Certified correlations of the spin-1 Heisenberg branched chain

Each cell n ∈ ℤ has spins aₙ, bₙ and cₙ of length 1 (ħ = 1), and

H = Σₙ [aₙ·cₙ + cₙ·aₙ₊₁ + 0.75 aₙ·bₙ].

Bound the mean of O = aₙ·cₙ, averaged over n, in every ground state, and then other correlations.

Bounds are rounded outwards (lower ones down, upper ones up). Widths come from the printed bounds.

The spectrum of O runs from −2 to 1. A matrix-product state of bond dimension χ = 48 has energy at most U = −3.5417 per cell. A ground state of H is a trial state for H + tΣₙO, so if that operator's energy is at least L(t), then t⟨O⟩ ≥ L(t) − U.

For t = 1, that operator is the sum of the translates of

K = 2 a₂·c₂ + c₁·a₂ + 0.75 a₂·b₂.

The lowest sectors of K begin at −4.070 for total spin 0, −4.543 for 1 and −5.2144 for 2. So ⟨O⟩ ≥ (−5.215 + 3.5417)/1 ≥ −1.674.

For t = −0.5, take

K = 0.5 a₂·c₂ + c₁·a₂ + 0.75 a₂·b₂.

The lowest sectors of K begin at −2.161 for total spin 0, −2.541 for 1 and −3.0522 for 2. So ⟨O⟩ ≤ (−3.053 + 3.5417)/(−0.5) ≤ −0.977.

Averaged over translations, any state's density matrix on the consecutive sites c₁, a₂, b₂, c₂, a₃, b₃, c₃ (written c₁…c₃) has equal marginals on its first and last four spins. Minimizing the energy over all such matrices, at round values of t picked with hindsight from the optimization below, gives:

t | L(t) | ⟨O⟩
−0.5 | −2.988 | ≤ −1.107
−0.2 | −3.3168 | ≤ −1.124
−0.1 | −3.4392 | ≤ −1.025
0.2 | −3.8340 | ≥ −1.462
0.5 | −4.262 | ≥ −1.441
1 | −5.028 | ≥ −1.487

With t optimized for each side, and shown rounded, the interval closes as follows. Each row rests on separate certificates, which are not printed. Widths are fractions of the operator's spectral range.

best cluster tried of each length, by L(0) | L(0) | best t (lower, upper) | ⟨O⟩ | width | time
c₁…c₂ | −3.682 | 1.17, −0.613 | −1.671 to −0.990 | 23% | 0.2 s
b₁…c₂ | −3.643 | 1.17, −0.481 | −1.671 to −1.057 | 20% | 0.09 s
a₁…c₂ | −3.620 | 0.76, −0.493 | −1.560 to −1.059 | 17% | 0.2 s
c₁…c₃ | −3.567 | 0.38, −0.296 | −1.436 to −1.138 | 9.9% | 0.9 s

Without any U, c₁…c₃ allows −2 to 1; with U = −2.74999 (χ = 1), −1.909 to −0.109; with U = −3.46 (χ = 2), −1.567 to −0.947; with U = −3.531 (χ = 4), −1.461 to −1.105.

The same method bounds other means. The last two columns, from the density matrix that gives L(0) and from the trial state, are uncertified.

operator | spectral range | proved on c₁…c₃ | width | at L(0) | trial state
aₙ·cₙ | 3 | −1.436 to −1.138 | 9.9% | −1.297 | −1.279
aₙ·bₙ | 3 | −1.442 to −1.129 | 10% | −1.298 | −1.312
(aₙ·bₙ)² | 3 | 2.081 to 2.605 | 17% | 2.344 | 2.365
bₙ·cₙ | 3 | 0.849 to 0.988 | 4.6% | 0.941 | 0.927
(bₙ·cₙ)² | 3 | 1 to 1.037 | 1.2% | 1.001 | 1.002
(cₙ·aₙ₊₁)² | 3 | 2.096 to 2.583 | 16% | 2.336 | 2.304
bₙ·aₙ₊₁ | 3 | −1.045 to −0.616 | 14% | −0.860 | −0.771
aₙ·aₙ₊₁ | 3 | 0.658 to 0.912 | 8.5% | 0.806 | 0.749
bₙ·bₙ₊₁ | 3 | 0.650 to 0.987 | 11% | 0.908 | 0.876

These averages over n have consequences. The spins aₙ and cₙ are entangled for at least some n, as −1.138 < −1, the limit for separable states. The spins aₙ and bₙ are entangled for at least some n, as −1.129 < −1.